LiH³⁺ at a bond length of 1.5, 5gδ state: a lower bound for an excited state, by cutting at its nodes

An electron moves around two fixed nuclei on the z axis: A, of charge 3, at z = −0.75, and B, of charge 1, at z = 0.75. Its distances are a from A and b from B. In atomic units, without the constant Coulomb energy between A and B,
  H = −∇²/2 + V, with V = −3/a − 1/b.
Use the prolate spheroidal coordinates λ = 2(a + b)/3 and μ = 2(a − b)/3, and let p = λ² − μ², so that λ ≥ 1, −1 ≤ μ ≤ 1 and V = 8μ/(3p) − 16λ/(3p). The eigenfunctions with angular momentum 2 about the axis can be taken to be (x + iy)² times a function of λ times a function of μ. E is the energy of the one with no nodes in λ and two nodes in μ, named here by its united-atom limit. Numerically, E ≈ −0.320953 (computed). The task is to prove E ≥ −0.3213 without a basis set.

With the factor (x + iy)² taken out, 1.125p(H + 0.3213) acts as the sum of
  L = −(λ² − 1)∂²/∂λ² − 6λ∂/∂λ + 0.3614625λ² − 6λ and
  M = −(1 − μ²)∂²/∂μ² + 6μ∂/∂μ + 3μ − 0.3614625μ².
Let F be L's eigenvalue with no nodes, and G be M's with two nodes. If −0.3213 is replaced by a higher energy, F + G falls, because p > 0, and it vanishes at E. So the claim is that F + G ≥ 0. Numerically F ≈ −13.8540 and G ≈ 13.8782, so the two lower bounds can afford to lose 0.0242 between them.

To bound an eigenvalue with n nodes, cut the range at any n points. Vanishing there is n conditions, so by the min–max principle the eigenvalue is at least the lowest of the pieces' own lowest eigenvalues, for functions that vanish at the cuts. Nothing is lost if the cuts are at the true nodes. By Barta's inequality, a piece's lowest eigenvalue is at least the infimum of w = Lφ/φ, or Mφ/φ, for any smooth φ that is positive inside it. Take φ to be exp(−S) times a factor that vanishes at the cuts, with separate coefficients in S on each piece. Each round works on one variable, and first tries moving its cuts, if any are free to move. If there are none, or that wins back too little of the loss, it adds a term instead. The terms to try are drawn at random from a short list, with some constants sized from the computed mean of λ. They are judged by the total over the pieces, since moving the cuts can share out a gain. Optimized values are only computed. The losses come from the printed numbers, as does the final percentage, which is rounded up.

λ needs no cut.
On λ ≥ 1, with φ = exp(−αλ),
  w = −α²(λ² − 1) + (6α − 6)λ + 0.3614625λ².
The best choice is α ≈ 0.365, for which inf w ≈ −15.77.

First cut μ at the nodes of the united atom's spherical harmonic, μ = −0.38 and 0.38. With only μ in S, some piece has no bound (computed), so include μ² too.
On −1 ≤ μ ≤ −0.38, with φ = (−0.38 − μ) exp(−αμ − βμ²),
  w = 2β(1 − μ²) + (3 − 6α)μ − (12β + 0.3614625)μ² − 2α(1 − μ²)/(−0.38 − μ) − 6μ/(−0.38 − μ) − 4βμ(1 − μ²)/(−0.38 − μ) − (1 − μ²)(α + 2βμ)².
The best choice is α ≈ 1.38 and β ≈ 0.250, for which inf w ≈ 11.59.
On −0.38 ≤ μ ≤ 0.38, with φ = (0.38 + μ)(0.38 − μ) exp(−αμ − βμ²),
  w = 2β(1 − μ²) + (3 − 6α)μ − (12β + 0.3614625)μ² − (14μ² − 2)/((0.38 + μ)(0.38 − μ)) − 4αμ(1 − μ²)/((0.38 + μ)(0.38 − μ)) − 8βμ²(1 − μ²)/((0.38 + μ)(0.38 − μ)) − (1 − μ²)(α + 2βμ)².
The best choice is α ≈ 0.061 and β ≈ −0.103, for which inf w ≈ 13.61.
On 0.38 ≤ μ ≤ 1, with φ = (μ − 0.38) exp(−αμ − βμ²),
  w = 2β(1 − μ²) + (3 − 6α)μ − (12β + 0.3614625)μ² + 2α(1 − μ²)/(μ − 0.38) + 6μ/(μ − 0.38) + 4βμ(1 − μ²)/(μ − 0.38) − (1 − μ²)(α + 2βμ)².
The best choice is α ≈ −1.41 and β ≈ 0.404, for which inf w ≈ 15.92.

Round 1. The bounds lose 1.9 on F and 2.3 on G, so work on G. The lowest piece is −1 ≤ μ ≤ −0.38. A piece's level rises as it shrinks, so adjust the cuts numerically, towards equal bounds. Rounded, the new cuts are at μ = −0.4409 and 0.3134, and inf w on the pieces is 13.792, 13.792 and 13.793.

Round 2. The bounds lose 1.9 on F and 0.086 on G, so work on F. The best S is about 0.36λ, for which w is −3.5, −9.3, −15.8, 6.1 and 203.0 at λ = 1, 3, 8, 18 and 39. Try another term in S:
  term | inf w
  λ² | not tried, as it would send w to −∞ for large λ
  1/(10 + λ) | −14.2352
  ln(λ) | −13.8765
  λ³ | not tried, as it would send w to −∞ for large λ
Keep ln(λ), so that S = αλ + β ln(λ).

Round 3. The bounds lose 0.023 on F and 0.086 on G, so work on G. An attempt to move the cuts gains little. The piece whose bound is furthest below its own computed level is 0.3134 ≤ μ ≤ 1, where the best S is about −1.0227μ + 0.31μ², for which w is 21.415, 13.980, 13.817, 13.908 and 13.859 at μ = 0.35, 0.5, 0.66, 0.81 and 0.95. Try another term in S:
  term | inf w on each piece
  μ⁴ | 13.880, 13.793, 13.900
  ln(2 + μ) | 13.877, 13.792, 13.913
  1/(2 − μ) | 13.889, 13.792, 13.894
  ln(2 − μ) | 13.887, 13.792, 13.897
  1/(2 + μ) | 13.875, 13.792, 13.915
Keep ln(2 + μ), whose unrounded total is as high as any, so that S = αμ + βμ² + γ ln(2 + μ).

Round 4. The bounds lose 0.023 on F and 0.086 on G, so work on G. The lowest piece is −0.4409 ≤ μ ≤ 0.3134. A piece's level rises as it shrinks, so adjust the cuts numerically, towards equal bounds. Rounded, the new cuts are at μ = −0.4407 and 0.3119, and inf w on the pieces is 13.8688, 13.8704 and 13.8692.

Round 5. The bounds lose 0.023 on F and 0.0094 on G, so work on F. The best S is about 0.5956λ − 1.9184 ln(λ), for which w is −13.575, −13.847, −13.875, −13.402 and −8.256 at λ = 1, 3, 8, 18 and 39. Try another term in S:
  term | inf w
  1/λ | −13.8551
  λ² | not tried, as it would send w to −∞ for large λ
  ln(10 + λ) | −13.8628
Keep 1/λ, so that S = αλ + β ln(λ) + γ/λ.

The bounds are now about −13.8551 and 13.8688, whose sum is safely positive. So it is enough to prove F ≥ −13.86 and G ≥ 13.86. On each piece, try subsets of the terms, and keep the fewest that leave room for rounding. Round their coefficients one at a time, optimizing the rest again. With these rounded coefficients, each piece's inequality is one for a polynomial on an interval, and is proved by Bernstein subdivision:
  λ ≥ 1: φ = exp(−S) with S = 0.6006λ − 1.976 ln(λ) − 0.15/λ gives w ≥ −13.86
  −1 ≤ μ ≤ −0.4407: φ = (−0.4407 − μ) exp(−S) with S = 1.25μ + 1.06μ² + 2 ln(2 + μ) gives w ≥ 13.86
  −0.4407 ≤ μ ≤ 0.3119: φ = (0.3119 − μ)(0.4407 + μ) exp(−S) with S = 0.3μ − 0.014μ² gives w ≥ 13.86
  0.3119 ≤ μ ≤ 1: φ = (μ − 0.3119) exp(−S) with S = 5.432μ − 0.6μ² − 14 ln(2 + μ) gives w ≥ 13.86
Hence F + G ≥ 0, and E ≥ −0.3213, which is within 0.11% of the computed E.